Blume–Emery–Griffiths model on the simple cubic lattice, with J₁, J₂, J₃, K₁ and D

The infinite simple cubic lattice consists of the integer points (x, y, z), with metric R² = x² + y² + z². Each site has a spin S = 0 or ±1, and H = Σ J SᵢSⱼ + Σ K Sᵢ²Sⱼ² + Σ D Sᵢ², counting each pair once, with couplings labelled by symmetry class.

class | R² | example | pairs per site
1 | 1 | (0,0,0) to (1,0,0) | 3
2 | 2 | (0,0,0) to (1,1,0) | 6
3 | 3 | (0,0,0) to (1,1,1) | 4

Bound the ground-state energy per site, E₀, for (J₁, J₂, J₃, K₁, D) = (−3, 1, 1, 2, 6), (5, 3, 3, 3, −1), (10, 3, 4, 11, −3), (−5, 3, −2, 4, −1), (3, 2, 1, 2, 4), (6, 4, 2, 1, 2) and (4, 2, 1, −1, 3).

With spatial averages Q = ⟨S²⟩, C = ⟨SᵢSⱼ⟩ and X = ⟨Sᵢ²Sⱼ²⟩, the energy per site is E = 3J₁C₁ + 6J₂C₂ + 4J₃C₃ + 3K₁X₁ + DQ. An inequality that holds in every state of a small cluster can be averaged over all the cluster's symmetry images. That makes it a linear constraint on these moments in any configuration, periodic or not. Below, a, b, c, … are the values on a cluster's sites, in order, and brackets give the classes of their pairs. Each step adds a constraint that the last optimum violates, and minimizes E again. The steps were picked from a wider search, with the final certificate known.

For (−3, 1, 1, 2, 6), E = 6Q − 9C₁ + 6C₂ + 4C₃ + 6X₁. Term by term, E ≥ −19 at the moments (Q, C₁, C₂, C₃, X₁) = (0, 1, −1, −1, 0).
On the pair a (0,0,0), b (1,0,0) [in class 1], the integer N = a−b has ⟨N⟩ = 0 and ⟨N²⟩ = 2Q − 2C₁, so N(N−1) ≥ 0 gives L₁ = Q − C₁ ≥ 0. It was −1 at the last optimum; now linear programming gives E ≥ −13 at (1, 1, −1, −1, 0).
On the sites of L₁, −ab + a²b² ≥ 0 in all 3² states, so L₂ = −C₁ + X₁ ≥ 0. It was −1; now E ≥ −10 at (0, 0, −1, −1, 0).
On (0,0,0), (1,1,1) [in class 3], a² + b² + 2ab ≥ 0 in all 3² states, so L₃ = Q + C₃ ≥ 0. It was −1; now E ≥ −7 at (1, 1, −1, −1, 1).
On the square a (0,0,0), b (1,0,0), c (0,1,0), d (1,1,0) [ab, ac, bd, cd in class 1; ad, bc in 2], N = a−b−c+d has ⟨N⟩ = 0 and ⟨N²⟩ = 4Q − 8C₁ + 4C₂, so N(N−1) ≥ 0 gives L₄ = Q − 2C₁ + C₂ ≥ 0. It was −2; now E ≥ −4 at (1, 0, −1, −1, 0).
On (0,0,0), (1,1,0), (0,0,1) [ac in 1; ab in 2; bc in 3], 2b² + 2ab + ac + 2bc + a²c² ≥ 0 in all 3³ states, so L₅ = 2Q + C₁ + 2C₂ + 2C₃ + X₁ ≥ 0. It was −2; now E ≥ −1 at (1, 1/3, −1/3, −1, 1/3).
On the tetrahedron a (0,0,0), b (1,0,0), c (1,1,0), d (0,0,1) [ab, ad, bc in 1; cd in 3], −a² − b² + cd + a²b² + a²d² + b²c² ≥ −1 in all 3⁴ states, so L₆ = 1 − 2Q + C₃ + 3X₁ ≥ 0. It was −1; now E ≥ −1/2 at (1/2, 1/6, −1/6, −1/2, 1/6).
The certificate is E + 1/2 = (13/4)L₂ + L₃ + (7/2)L₄ + (5/4)L₅ + (1/2)L₆, in which no term is negative. From above, a search of periodic cells suggests S = −1 at (0,0,0); S = +1 at (0,1,1); otherwise S = 0, with periods (1,0,0), (0,2,0), (0,0,2) (4-site cell). Per cell SᵢSⱼ sums to 2 over 12, −4 over 24 and −8 over 16 pairs, which matches the optimum, so E₀ = −1/2.
Relative to the ordering energy (a uniformly random configuration’s energy minus this one’s), 20/3 + 1/2 = 43/6, the gap went 258%, 174%, 133%, 91%, 49%, 7.0%, 0, and dropping one constraint reopens it to 6.0% (L₂), 7.0% (L₃), 91% (L₄), 26% (L₅) or 7.0% (L₆). For general couplings the multipliers are (3J₁ − 18J₂ − 20J₃ + 15K₁ + 5D)/4 on L₂, 4J₃ − J₁ − 4J₂ − K₁ on L₃, (6J₂ + 4J₃ − 3J₁ − 3K₁ − D)/2 on L₄, (3J₁ + 6J₂ − 4J₃ + 3K₁ + D)/4 on L₅ and (2J₂ + 4J₃ − J₁ − K₁ − D)/2 on L₆. Varying J₃ alone, the proof holds for 3/4 ≤ J₃ ≤ 33/20. Below 3/4 the structure is beaten by S = 0 everywhere, with moments (0, 0, 0, 0, 0).

For (5, 3, 3, 3, −1), E = −Q + 15C₁ + 18C₂ + 12C₃ + 9X₁. With L₁ to L₆, E ≥ −137/5 at (1, −1, −1, 2/5, 1/5).
On the sites of L₁, ab + a²b² ≥ 0 in all 3² states, so L₇ = C₁ + X₁ ≥ 0. It was −4/5; now E ≥ −25 at (1, −1, −1, 0, 1).
On (1,0,0), (0,1,0), (0,0,1) [all pairs in class 2], ab + ac + bc ≥ −1 in all 3³ states, so L₈ = 1 + 3C₂ ≥ 0. It was −2; now E ≥ −21 at (1, −1, −1/3, −2/3, 1).
On the sites of L₅, b² + c² + ab + ac + 2bc ≥ 0 in all 3³ states, so L₉ = 2Q + C₁ + C₂ + 2C₃ ≥ 0. It was −2/3; now E ≥ −17 at (1, −1, −1/3, −1/3, 1).
On (0,0,0), (1,0,0), (0,1,0) [ab, ac in 1; bc in 2], 2a² + b² + c² + 2ab + 2ac + 2bc − a²b² − a²c² ≥ 0 in all 3³ states, so L₁₀ = 2Q + 2C₁ + C₂ − X₁ ≥ 0. It was −4/3, but (1, −5/9, −1/3, −5/9, 5/9) still reaches −17.
On the sites of L₁, −a² − b² + a²b² ≥ −1 in all 3² states, so L₁₁ = 1 − 2Q + X₁ ≥ 0. It was −4/9; now E ≥ −38/3 at (2/3, −1/3, −1/3, −1/3, 1/3).
On the octahedron a (0,0,0), b (0,1,0), c (1,1,0), d (0,0,1), e (1,0,1), f (1,1,1), add these lines, whose means follow the arrows:
  a² + b² + c² + d² + e² + f² → 6Q
  2(ab + ad + bc + cf + de + ef) → 12C₁
  2(ac + ae + bd + bf + ce + df) → 12C₂
  2(af + be + cd) → 6C₃
Over 3⁶ states the least sum is 0, so L₁₂ = Q + 2C₁ + 2C₂ + C₃ ≥ 0. It was −1; now E ≥ −19/3 at (2/3, 2/9, −2/9, −2/3, 1/3).
On a (0,0,0), b (1,0,0), c (0,1,0), d (1,1,0), e (0,0,1), f (1,0,1), add:
  −(c² + d² + e² + f²) − 4(a² + b²) → −12Q
  2(cf + de) → 4C₃
  2(a²b² + a²c² + a²e² + b²d² + b²f²) + c²d² + e²f² → 12X₁
Over 3⁶ states the least sum is −6, so L₁₃ = 3 − 6Q + 2C₃ + 6X₁ ≥ 0. It was −1/3; now E ≥ −6 at (3/4, 1/4, −1/4, −3/4, 1/2).
On the sites of L₁₃, add:
  −(c² + d² + e² + f²) − 4(a² + b²) → −12Q
  −(ac + ae + bd + bf + cd + ef) − 2ab → −8C₁
  ad + af + bc + be → 4C₂
  2(cf + de) → 4C₃
  2(a²b² + a²c² + a²e² + b²d² + b²f²) + c²d² + e²f² → 12X₁
Over 3⁶ states the least sum is −8, so L₁₄ = 2 − 3Q − 2C₁ + C₂ + C₃ + 3X₁ ≥ 0. It was −1/4; now E ≥ −23/4 at (3/4, 1/6, −1/6, −3/4, 1/2).
The certificate is E + 23/4 = L₃ + (3/2)L₁₁ + (17/2)L₁₂ + (3/4)L₁₃ + L₁₄. Take S = 0 at (0,0,0), (1,1,1); S = −1 at (1,0,0), (0,1,0), (1,1,0); otherwise S = +1, with periods (2,0,0), (0,2,0), (0,0,2) (8-site cell). Per cell SᵢSⱼ sums to 4 over 24, −8 over 48 and −24 over 32 pairs, which matches the optimum, so E₀ = −23/4.
Relative to the ordering energy, 10/3 + 23/4 = 109/12, the gap went 238%, 212%, 168%, 124%, 124%, 76%, 6.4%, 2.8%, 0, and dropping one constraint reopens it to 2.8% (L₁₁), 76% (L₁₂), 2.8% (L₁₃) or 2.8% (L₁₄). Dropping just L₃ costs nothing. As C₂ = −1/6 − (1/3)L₃ + (1/3)L₁₂ − (1/6)L₁₃ + (1/3)L₁₄, any configuration within ε of E₀ has −1/6 − (1/3)ε ≤ C₂ ≤ −1/6 + (1/3)ε.

For (10, 3, 4, 11, −3), E = −3Q + 30C₁ + 18C₂ + 16C₃ + 33X₁. With L₁ to L₁₄, E ≥ −19/3 at (1/3, 0, 0, −1/3, 0).
On the sites of L₁₃, add:
  −2(a² + b²) → −4Q
  2(cf + de) → 4C₃
  2(a²b² + a²c² + a²e² + b²d² + b²f²) + c²d² + e²f² → 12X₁
Over 3⁶ states the least sum is −2, so L₁₅ = 1 − 2Q + 2C₃ + 6X₁ ≥ 0. It was −1/3; now E ≥ −6 at (1/2, −1/6, 1/6, −1/2, 1/6).
The certificate is E + 6 = 12L₇ + 9L₁₂ + (5/4)L₁₃ + (9/4)L₁₅. Take S = −1 at (0,0,0); S = +1 at (0,1,0); otherwise S = 0, with periods (1,0,1), (1,0,−1), (0,2,0) (4-site cell). Per cell SᵢSⱼ sums to −2 over 12, 4 over 24 and −8 over 16 pairs, which matches the optimum, so E₀ = −6.
Relative to the ordering energy, 38/3 + 6 = 56/3, the gap went 1.8%, 0, and dropping one constraint reopens it to 48% (L₇), 34% (L₁₂) or 1.8% (L₁₅). Dropping just L₁₃ costs nothing. The simpler choice of S = 0 everywhere has moments (0, 0, 0, 0, 0), so the certificate's nonzero terms are L₁₃ = 3 and L₁₅ = 1, and it lies (5/4)·3 + (9/4)·1 = 6 above the lower bound.

For (−5, 3, −2, 4, −1), E = −Q − 15C₁ + 18C₂ − 8C₃ + 12X₁. With L₁ to L₁₅, E ≥ −134/9 at (5/9, 1/9, −1/3, 1, 1/9).
On the sites of L₅, (a+b−2c)(a+b−2c−1) ≥ 0 gives L₁₆ = 3Q − 2C₁ + C₂ − 2C₃ ≥ 0. It was −8/9; now E ≥ −34/3 at (5/9, 1/9, −1/3, 5/9, 1/9).
On the cube a (0,0,0), b (1,0,0), c (0,1,0), d (1,1,0), e (0,0,1), f (1,0,1), g (0,1,1), k (1,1,1) [ab, ac, ae, bd, bf, cd, cg, dk, ef, eg, fk, gk in 1; ad, af, ag, bc, be, bk, ce, ck, df, dg, ek, fg in 2; ak, bg, cf, de in 3], N = b+c+e+k−a−d−f−g has ⟨N⟩ = 0 and ⟨N²⟩ = 8Q − 24C₁ + 24C₂ − 8C₃, so N(N−1) ≥ 0 gives L₁₇ = Q − 3C₁ + 3C₂ − C₃ ≥ 0. It was −4/3; now E ≥ −51/10 at (1/2, 0, 1/10, 4/5, 0).
On the sites of L₆, −a² − b² − cd + a²b² + a²d² + b²c² ≥ −1 in all 3⁴ states, so L₁₈ = 1 − 2Q − C₃ + 3X₁ ≥ 0. It was −4/5; now E ≥ −7/2 at (1/2, 0, −1/6, 0, 0).
The certificate is E + 7/2 = 3L₇ + (3/2)L₁₁ + 6L₁₇ + 2L₁₈ + (3/2)X₁. Take S = −1 at (0,0,0); S = +1 at (0,1,1); otherwise S = 0, with periods (1,0,1), (1,0,−1), (0,2,0) (4-site cell). Per cell SᵢSⱼ sums to 0 over 12, −4 over 24 and 0 over 16 pairs, which matches the optimum, so E₀ = −7/2.
Relative to the ordering energy, 14/3 + 7/2 = 49/6, the gap went 139%, 96%, 20%, 0, and dropping one constraint reopens it to 1.5% (L₇), 0.47% (L₁₁), 86% (L₁₇) or 20% (L₁₈). For general couplings the multipliers are 3J₁ + 6J₂ on L₇, (6J₂ + 8J₃ − D)/2 on L₁₁, 2J₂ on L₁₇, −2J₂ − 4J₃ on L₁₈ and (16J₃ + 6K₁ + D − 6J₁ − 6J₂)/2 on X₁. Varying J₂ alone, the proof holds for 5/2 ≤ J₂ ≤ 7/2.

For (3, 2, 1, 2, 4), E = 4Q + 9C₁ + 12C₂ + 4C₃ + 6X₁. With L₁ to L₁₈, E ≥ −13/18 at (1/2, −1/54, −11/54, −1/18, 1/54).
On the cube a (0,0,0), b (1,0,0), c (0,1,0), d (1,1,0), e (0,0,1), f (1,0,1), g (0,1,1), k (1,1,1), add:
  a² + b² + c² + d² + e² + f² + g² + k² → 8Q
  2(ab + ac + ae + bd + bf + cd + cg + dk + ef + eg + fk + gk) → 24C₁
  2(ad + af + ag + bc + be + bk + ce + ck + df + dg + ek + fg) → 24C₂
  2(ak + bg + cf + de) → 8C₃
Over 3⁸ states the least sum is 0, so L₁₉ = Q + 3C₁ + 3C₂ + C₃ ≥ 0. It was −2/9; now E ≥ 0 at (0, 0, 0, 0, 0).
The certificate is E = 3L₂ + 4L₁₉ + 3X₁. Take S = 0 everywhere. Per cell SᵢSⱼ sums to 0 over 3, 0 over 6 and 0 over 4 pairs, which matches the optimum, so E₀ = 0.
Relative to the ordering energy, 16/3, the gap went 14%, 0, and dropping one constraint reopens it to 4.2% (L₂) or 14% (L₁₉). For general couplings the multipliers are 6J₂ + 12J₃ − 3J₁ − 3D on L₂, (8J₃ + D − 6J₂)/3 on L₃, D − 4J₃ on L₄, (6J₂ + 4J₃ − D)/3 on L₁₉ and 3J₁ − 6J₂ − 12J₃ + 3K₁ + 3D on X₁. Varying J₂ alone, the proof holds for 3/2 ≤ J₂ ≤ 2. Above 2 the structure is beaten by S = −1 at (0,0,0); S = +1 at (0,1,1); otherwise S = 0, with periods (1,0,1), (1,0,−1), (0,2,0) (4-site cell), with moments (1/2, 0, −1/6, 0, 0).

For (6, 4, 2, 1, 2), E = 2Q + 18C₁ + 24C₂ + 8C₃ + 3X₁. With L₁ to L₁₉, E ≥ −5 at (1, 1/3, −1/3, −1, 1).
The certificate is E + 5 = 2L₃ + 2L₈ + 3L₁₁ + 6L₁₉. Take S = −1 where z ≡ 0 mod 2; otherwise S = +1 (2-site cell). Per cell SᵢSⱼ sums to 2 over 6, −4 over 12 and −8 over 8 pairs, which matches the optimum, so E₀ = −5.
Relative to the ordering energy, 8/3 + 5 = 23/3, dropping one constraint reopens the gap to 17% (L₁₉). Dropping just L₃, L₈ or L₁₁ costs nothing. The simpler choice of S = 0 everywhere has moments (0, 0, 0, 0, 0), so the certificate's nonzero terms are L₈ = 1 and L₁₁ = 1, and it lies 2·1 + 3·1 = 5 above the lower bound.

For (4, 2, 1, −1, 3), E = 3Q + 12C₁ + 12C₂ + 4C₃ − 3X₁. With L₁ to L₁₉, E ≥ −4 at (1, −1, 1, −1, 1).
The certificate is E + 4 = 4L₁₉ + (1 − Q) + 3(1 − X₁). Take S = −1 where x + y + z ≡ 0 mod 2; otherwise S = +1 (2-site cell). Per cell SᵢSⱼ sums to −6 over 6, 12 over 12 and −8 over 8 pairs, which matches the optimum, so E₀ = −4.
Relative to the ordering energy, 2/3 + 4 = 14/3, dropping one constraint reopens the gap to 57% (L₁₉). The simpler choice of S = 0 everywhere has moments (0, 0, 0, 0, 0), so the certificate's nonzero terms are 1 − Q = 1 and 1 − X₁ = 1, and it lies 1 + 3·1 = 4 above the lower bound.

The searches whose results were kept took 0.7 s.